Three-index conditions on a few orbitals: MgOH with O–H at 1.4 Å, (7e, 8o)

The model geometry is linear, with these bond lengths in Å: Mg–O 1.77; O–H 0.95. From there O–H is set to 1.4 Å, the pieces moving rigidly. H is the Coulomb Hamiltonian of 7 electrons in the 8 natural orbitals of a ²A₁ CASSCF/def2-SVP solution, with 7 inner orbitals (5 a₁, 1 b₁, 1 b₂) kept full. This finite model is defined by its integrals in double precision, and its lower bounds say nothing about the continuum.

Orbitals (C2v labels; main atomic weights; outer means beyond the valence shells):
1 (b₁), 2 (b₂): O 2pπ
3 (a₁): σ(O–H); O 2p 62%, H 1s 35%
4 (a₁): σ on Mg; Mg 3s 79%, Mg 3p 18%
5 (a₁): σ*(O–H); H 1s 61%, O 2p 33%
6 (b₁), 7 (b₂): outer O pπ
8 (a₁): outer O pσ

The determinant Φ with occupations |22210000⟩ and unpaired spins up lies at −274.8359 hartree. E is H's lowest doublet eigenvalue, in millihartree (mEh) from there, and −E will be called the correlation energy. On which orbitals must T1 and T2′ be imposed to mend the DQG lower bound?

Energy bounds are rounded outwards (lower ones down, upper ones up). The gaps and percentages that follow come from the printed numbers.

⟨H⟩ is linear in the one- and two-electron density matrices (the moments), so its minimum under conditions that every state obeys is a lower bound, here certified in interval arithmetic. The minimizing moments are called the optimum. With annihilators a, occupations n = a†a and their total N, ⟨B†B⟩ ≥ 0 for any linear combination B of monomials aa (D), a†a† (Q) or a†a (G). For aaa (T1) or a†aa (T2), the three-electron terms cancel in ⟨B†B + BB†⟩ ≥ 0. T2′ is ⟨B†B + CC†⟩ ≥ 0, where C is of type a†aa and B adds single annihilators to it. With S_z = S = 1/2, the sum rules are ⟨X(N↑ − 4)⟩ = ⟨X(N↓ − 3)⟩ = ⟨XS₊⟩ = 0 for X = 1 or a†a.

Full CI (616 ²A₁ functions) gives a state Ψ with the leading weights |22210000⟩ 0.933, |22012000⟩ 0.033, |11210110⟩ 0.0073, |12111100⟩ 0.0053, |21111010⟩ 0.0053, |02210200⟩ 0.0046 and occupations 1.974, 1.974, 1.915, 1.000, 0.083, 0.025, 0.025, 0.004. Ψ proves E ≤ −123.856 and is numerically exact, so a lower bound's gap to that is its own slack. DQG gives E ≥ −129.98 in 0.6 s, a gap of 6.124 mEh, or 4.9% of the correlation energy.

Restricted to k orbitals, T1 and T2′ are matrices with one row for each operator, or C(2k,3) + 2k C(2k,2) + 2k rows. The DQG optimum, with (uncertified) occupations 1.966, 1.966, 1.912, 1.000, 0.095, 0.028, 0.028, 0.006, violates them by over 10⁻⁵ on 11 of the 28 pairs, 41 of the 56 triples and 70 of the 70 quadruples of orbitals. An eigenvalue is the least value of a condition's mean square over B with coefficients of norm 1. Each line below adds the conditions on one of the most violated sets to DQG, or on all sets of a size at once, as separate matrices.
orbitals | rows | lowest eigenvalue | E ≥ | DQG gap closed
{3,8} | 32 | −0.00043 | −129.97 | 0.2%
{1,4} | 32 | −0.00037 | −129.98 | 0%
{3,5,8} | 116 | −0.0023 | −129.38 | 9.8%
{1,3,4} | 116 | −0.0011 | −129.96 | 0.3%
{2,3,4} | 116 | −0.0011 | −129.96 | 0.3%
{1,3,5,6} | 288 | −0.0025 | −129.73 | 4.1%
{2,3,5,7} | 288 | −0.0025 | −129.73 | 4.1%
{3,4,5,8} | 288 | −0.0025 | −128.75 | 20%
{1,3,5,8} | 288 | −0.0025 | −129.34 | 10%
all pairs | 896 | – | −129.95 | 0.5%
all triples | 6496 | – | −129.15 | 14%

Now grow the best of those quadruples, 3 [σ(O–H)], 4 [σ on Mg], 5 [σ*(O–H)] and 8 [outer O pσ], by adding each time the orbital that exposes the lowest eigenvalue. The DQG optimum violates T1 on the set. For B = a₈↑a₅↑a₃↑ (braces are anticommutators), {B†, B} = n₃↑n₅↑n₈↑ + (1−n₃↑)(1−n₅↑)(1−n₈↑) = 1 − n₃↑ − n₅↑ − n₈↑ + n₃↑n₅↑ + n₃↑n₈↑ + n₅↑n₈↑ has the mean 0.0005 in Ψ, but −0.0017 in that optimum.
The DQG optimum violates T2′ on the set. For B = a†₈↓a₈↑a₃↑, {B†, B} = n₃↑n₈↑(1−n₈↓) + (1−n₃↑)(1−n₈↑)n₈↓ = n₈↓ + n₃↑n₈↑ − n₃↑n₈↓ − n₈↑n₈↓ has the mean 0.0004 in Ψ, but −0.0004 in that optimum. With 288 rows on {3,4,5,8} (0.7 s), E ≥ −128.75: 20% of the DQG gap is closed.

Adding orbital 1, 2, 6 or 7 would expose an eigenvalue of −0.0013, −0.0013, −0.0014 or −0.0014, so 6 [outer O pπ] is next. The previous optimum violates T1 on the enlarged set. For B = a₆↓a₄↓a₄↑, {B†, B} = n₄↑n₄↓n₆↓ + (1−n₄↑)(1−n₄↓)(1−n₆↓) = 1 − n₄↑ − n₄↓ − n₆↓ + n₄↑n₄↓ + n₄↑n₆↓ + n₄↓n₆↓ has the mean 0.0009 in Ψ, but −0.0007 in that optimum. With 580 rows on {3,4,5,6,8} (1.1 s), E ≥ −128.66: 22% of the DQG gap is closed.

Adding orbital 1, 2 or 7 would expose an eigenvalue of −0.0033, −0.0016 or −0.0018, so 1 [O 2pπ] is next. The previous optimum violates T1 on the enlarged set. Take B₁ = a₆↓a₆↑a₃↓ and B₂ = a₆↓a₅↑a₁↓.
rounded mean of | Ψ | optimum
{B₁†, B₁} = n₃↓n₆↑n₆↓ + (1−n₃↓)(1−n₆↑)(1−n₆↓) = 1 − n₃↓ − n₆↑ − n₆↓ + n₃↓n₆↑ + n₃↓n₆↓ + n₆↑n₆↓ | 0.04327 | 0.04587
{B₂†, B₂} = n₁↓n₅↑n₆↓ + (1−n₁↓)(1−n₅↑)(1−n₆↓) | 0.00067 | 0.00077
{B₁†, B₂} = [n₆↓ + (1−n₆↓)]a†₃↓a†₆↑a₅↑a₁↓ = a†₃↓a†₆↑a₅↑a₁↓ | −0.00364 | −0.00684
In the last column the cross term's size exceeds the Cauchy–Schwarz limit √(0.04587×0.00077) = 0.00594. For B = B₁ + 6B₂, ⟨B†B + BB†⟩ = 0.04587 + 36×0.00077 − 12×0.00684 = −0.00849, against 0.02371 in Ψ.
The previous optimum violates T2′ on the enlarged set. Take B₁ = a†₅↓a₆↑a₃↑ and B₂ = a†₆↓a₆↑a₁↑.
rounded mean of | Ψ | optimum
{B₁†, B₁} = n₃↑(1−n₅↓)n₆↑ + (1−n₃↑)n₅↓(1−n₆↑) = n₅↓ − n₃↑n₅↓ + n₃↑n₆↑ − n₅↓n₆↑ | 0.04256 | 0.04611
{B₂†, B₂} = n₁↑n₆↑(1−n₆↓) + (1−n₁↑)(1−n₆↑)n₆↓ | 0.00071 | 0.00068
{B₁†, B₂} = −[n₆↑ + (1−n₆↑)]a†₃↑a†₆↓a₅↓a₁↑ = −a†₃↑a†₆↓a₅↓a₁↑ | 0.00361 | 0.00659
In the last column the cross term's size exceeds the Cauchy–Schwarz limit √(0.04611×0.00068) = 0.00560. For B = B₁ − 6B₂, ⟨B†B + BB†⟩ = 0.04611 + 36×0.00068 − 12×0.00659 = −0.00849, against 0.02480 in Ψ. With 1,024 rows on {1,3,4,5,6,8} (2.3 s), E ≥ −127.81: 35% of the DQG gap is closed.

Adding orbital 2 or 7 would expose an eigenvalue of −0.0011 or −0.0013, so 7 [outer O pπ] is next. The previous optimum violates T1 on the enlarged set. Take B₁ = a₇↑a₄↓a₃↑ and B₂ = a₇↑a₄↓a₄↑.
rounded mean of | Ψ | optimum
{B₁†, B₁} = n₃↑n₄↓n₇↑ + (1−n₃↑)(1−n₄↓)(1−n₇↑) = 1 − n₃↑ − n₄↓ − n₇↑ + n₃↑n₄↓ + n₃↑n₇↑ + n₄↓n₇↑ | 0.0396 | 0.0416
{B₂†, B₂} = n₄↑n₄↓n₇↑ + (1−n₄↑)(1−n₄↓)(1−n₇↑) | 0.0009 | −0.0002
{B₁†, B₂} = [n₄↓n₇↑ − (1−n₄↓)(1−n₇↑)]a†₃↑a₄↑ = −(1 − n₄↓ − n₇↑)a†₃↑a₄↑ | 0.0051 | 0.0054
The last column's −0.0002 for B₂ is already impossible, and the cross term makes it worse. For B = B₁ − 5B₂, ⟨B†B + BB†⟩ = 0.0416 − 25×0.0002 − 10×0.0054 = −0.0174, against 0.0111 in Ψ.
The previous optimum violates T2′ on the enlarged set. For B = a†₇↓a₆↑a₁↑, {B†, B} = n₁↑n₆↑(1−n₇↓) + (1−n₁↑)(1−n₆↑)n₇↓ = n₇↓ + n₁↑n₆↑ − n₁↑n₇↓ − n₆↑n₇↓ has the mean 0.00039 in Ψ, but −0.00014 in that optimum. With 1,652 rows on {1,3,4,5,6,7,8} (3.3 s), E ≥ −127.52: 40% of the DQG gap is closed.

Orbital 2 [O 2pπ] comes last. With 2,496 rows on {1,2,3,4,5,6,7,8} (7.9 s), E ≥ −124.193: 94% of the DQG gap is closed, and 0.337 mEh (0.27% of the correlation energy) is left.